Limits on short-range order in an alloy on the fcc lattice

The infinite fcc lattice consists of the integer points (x, y, z) with x + y + z even, with metric R² = x² + y² + z². A fraction θ of the sites hold solute atoms (n = 1), and the rest host atoms (n = 0). Each symmetry class of pairs has a mean P = ⟨nᵢnⱼ⟩ and a Warren–Cowley parameter α = (P − θ²)/(θ − θ²).

class | R² | example | pairs per site
1 | 2 | (0,0,0) to (1,1,0) | 6
4 | 8 | (0,0,0) to (2,2,0) | 6

Bound α₄ from both sides, over all arrangements with (θ, α₁) = (1/2, −0.3), (2/5, −0.25), (1/6, 0.6), (1/4, −0.3) or (1/4, 0.35).

An inequality that holds in every state of a small cluster can be averaged over all the cluster's symmetry images. That makes it a linear constraint on the moments (θ, P₁, P₄) in any configuration, periodic or not. Below, a, b, c, … are the values on a cluster's sites, in order, and brackets give the classes of their pairs. Coexisting domains of periodic structures attain any weighted mean of their moments.

For (1/2, −0.3), P = (1 + α)/4.
On the equilateral triangle a (0,0,0), b (1,1,0), c (1,0,1) [all pairs in class 1], the integer N = a+b+c has ⟨N⟩ = 3θ and ⟨N²⟩ = 3θ + 6P₁, so (N−1)(N−2) ≥ 0 gives L₁ = 1 − 3θ + 3P₁ ≥ 0.
P₁ = (3θ + L₁ − 1)/3 ≥ 1/6, so α₁ ≥ −1/3. Let I be solute atoms only where y ≡ 0 mod 2 (2-site cell, L1₀ order), with moments (1/2, 1/6, 1/2). Pure I attains it.
On (0,0,0), (1,1,0) [in class 1], L₂ = ⟨a(1−b)⟩ = θ − P₁ ≥ 0.
P₁ = θ − L₂ ≤ 1/2, so α₁ ≤ 1. Let II be the pure host, with moments (0, 0, 0). Let III be the pure solute, with moments (1, 1, 1). The mixture (1/2) II + (1/2) III attains it.

Now fix α₁ = −0.3, so that P₁ = 7/40.
On the equilateral triangle a (2,0,0), b (0,2,0), c (0,0,2) [all pairs in class 4], (a+b+c−1)(a+b+c−2) ≥ 0 gives L₃ = 1 − 3θ + 3P₄ ≥ 0.
P₄ = (3θ + L₃ − 1)/3 ≥ 1/6, so α₄ ≥ −1/3. Let IV be solute atoms only where 2x + z ≡ 0, 1 mod 4 (4-site cell, chalcopyrite-like order), with moments (1/2, 1/6, 1/6). Let V be solute atoms only where z ≡ 0, 1 mod 4 (4-site cell, space group P4/nmm), with moments (1/2, 1/3, 1/6). The mixture (19/20) IV + (1/20) V attains it.
On (0,0,0), (2,2,0) [in class 4], L₄ = ⟨b(1−a)⟩ = θ − P₄ ≥ 0.
P₄ = θ − L₄ ≤ 1/2, so α₄ ≤ 1. Let VI be solute atoms only at (0,0,0), with periods (2,0,0), (0,2,0), (0,0,2) (4-site cell, L1₂ order), with moments (1/4, 0, 1/4). The mixture (1/30) VI + (19/20) I + (1/60) III attains it. These bounds on α₄ span 67% of a lone pair's range, −1 to 1.

For (2/5, −0.25), P = (4 + 6α)/25, so P₁ = 1/10.
On the regular tetrahedron a (0,0,0), b (2,2,0), c (2,0,2), d (0,2,2) [all pairs in class 4], N = a+b+c+d has ⟨N⟩ = 4θ and ⟨N²⟩ = 4θ + 12P₄, so (N−1)(N−2) ≥ 0 gives L₅ = 1 − 4θ + 6P₄ ≥ 0.
P₄ = (4θ + L₅ − 1)/6 ≥ 1/10, so α₄ ≥ −1/4. Let VII be solute atoms only where x − z ≡ 0 mod 3 (3-site cell, space group Immm), with moments (1/3, 1/18, 1/18). The mixture (3/5) VII + (2/5) IV attains it.
P₄ = θ − L₄ ≤ 2/5, so α₄ ≤ 1. The mixture (2/5) VI + (3/5) I attains it. These bounds on α₄ span 75% of a lone pair's range, −2/3 to 1.

For (1/6, 0.6), P = (1 + 5α)/36, so P₁ = 1/9.
On (0,0,0), (1,1,0), (2,2,0) [ab, bc in class 1; ac in 4], (a−b+c)(a−b+c−1) ≥ 0 gives L₆ = θ − 2P₁ + P₄ ≥ 0.
P₄ = 2P₁ + L₆ − θ ≥ 1/18, so α₄ ≥ 1/5. The mixture (2/3) II + (1/3) V attains it.
P₄ = θ − L₄ ≤ 1/6, so α₄ ≤ 1. The mixture (2/3) II + (2/9) VI + (1/9) III attains it. These bounds on α₄ span 67% of a lone pair's range, −1/5 to 1. They rule out α₄ = 0.

For (1/4, −0.3), P = (1 + 3α)/16, so P₁ = 1/160.
On a (2,0,0), b (1,1,0), c (0,2,0), d (1,0,1), e (0,1,1), f (0,0,2), g (2,2,2), add these lines, whose means follow the arrows:
  g − (a + b + c + d + e + f) → −5θ
  2(bd + be + de) + ab + ad + bc + ce + df + ef → 12P₁
  ac + af + cf → 3P₄
  ae + bf + cd − (bg + dg + eg) → 0, in a further class 3, with R² = 6
Over 2⁷ states the least sum is −1, so L₇ = 1 − 5θ + 12P₁ + 3P₄ ≥ 0.
P₄ = (5θ + L₇ − 1 − 12P₁)/3 ≥ 7/120, so α₄ ≥ −1/45. Let VIII be solute atoms only where 2x + z ≡ 0 mod 5 (5-site cell, D1ₐ order), with moments (1/5, 0, 0). Let IX be solute atoms only where 2x + z ≡ 0 mod 4 (4-site cell, D0₂₂ order), with moments (1/4, 0, 1/12). Let X be solute atoms only where x + 2z ≡ 0, 3 mod 7 (7-site cell, space group C2/m), with moments (2/7, 1/42, 1/21). The mixture (3/16) VIII + (11/20) IX + (21/80) X attains it.
P₄ = θ − L₄ ≤ 1/4, so α₄ ≤ 1. The mixture (3/160) II + (39/40) VI + (1/160) III attains it. These bounds on α₄ span 77% of a lone pair's range, −1/3 to 1.

For (1/4, 0.35), P = (1 + 3α)/16, so P₁ = 41/320.
On a (−1,0,−1), b (0,1,−1), c (1,2,−1), d (−1,−1,0), e (0,0,0), f (1,1,0), g (2,2,0), k (0,−1,1), l (1,0,1), m (2,1,1), o (1,−1,2), p (2,0,2), add:
  5(e + f + l) → 15θ
  −(ae + cf + de + fg + lo + lp) − 3(be + bf + ef + ek + el + fl + fm + kl + lm) → −33P₁
  6(bk + bm + km) + ac + al + cl + df + do + eg + ep + fo + gp → 27P₄
Over 2¹² states the least sum is 0, so L₈ = 5θ − 11P₁ + 9P₄ ≥ 0.
P₄ = (11P₁ + L₈ − 5θ)/9 ≥ 17/960, so α₄ ≥ −43/180. Let XI be solute atoms only at (0,0,0), (1,3,0), (1,0,1), (0,3,1), with periods (2,0,0), (0,4,0), (0,0,4) (16-site cell, space group P4₂/mcm), with moments (1/4, 5/48, 0). Let XII be solute atoms only where 5x − z ≡ 0, 1, 2, 5, 6, 19, 20 mod 23 (23-site cell, space group C2/m), with moments (7/23, 11/69, 5/138). The mixture (23/144) II + (19/180) XI + (529/720) XII only reaches −31/162.
P₄ = θ − L₄ ≤ 1/4, so α₄ ≤ 1. The mixture (123/320) II + (39/80) VI + (41/320) III attains it. These bounds on α₄ span 93% of a lone pair's range, −1/3 to 1.

The searches whose results were kept took 2 s.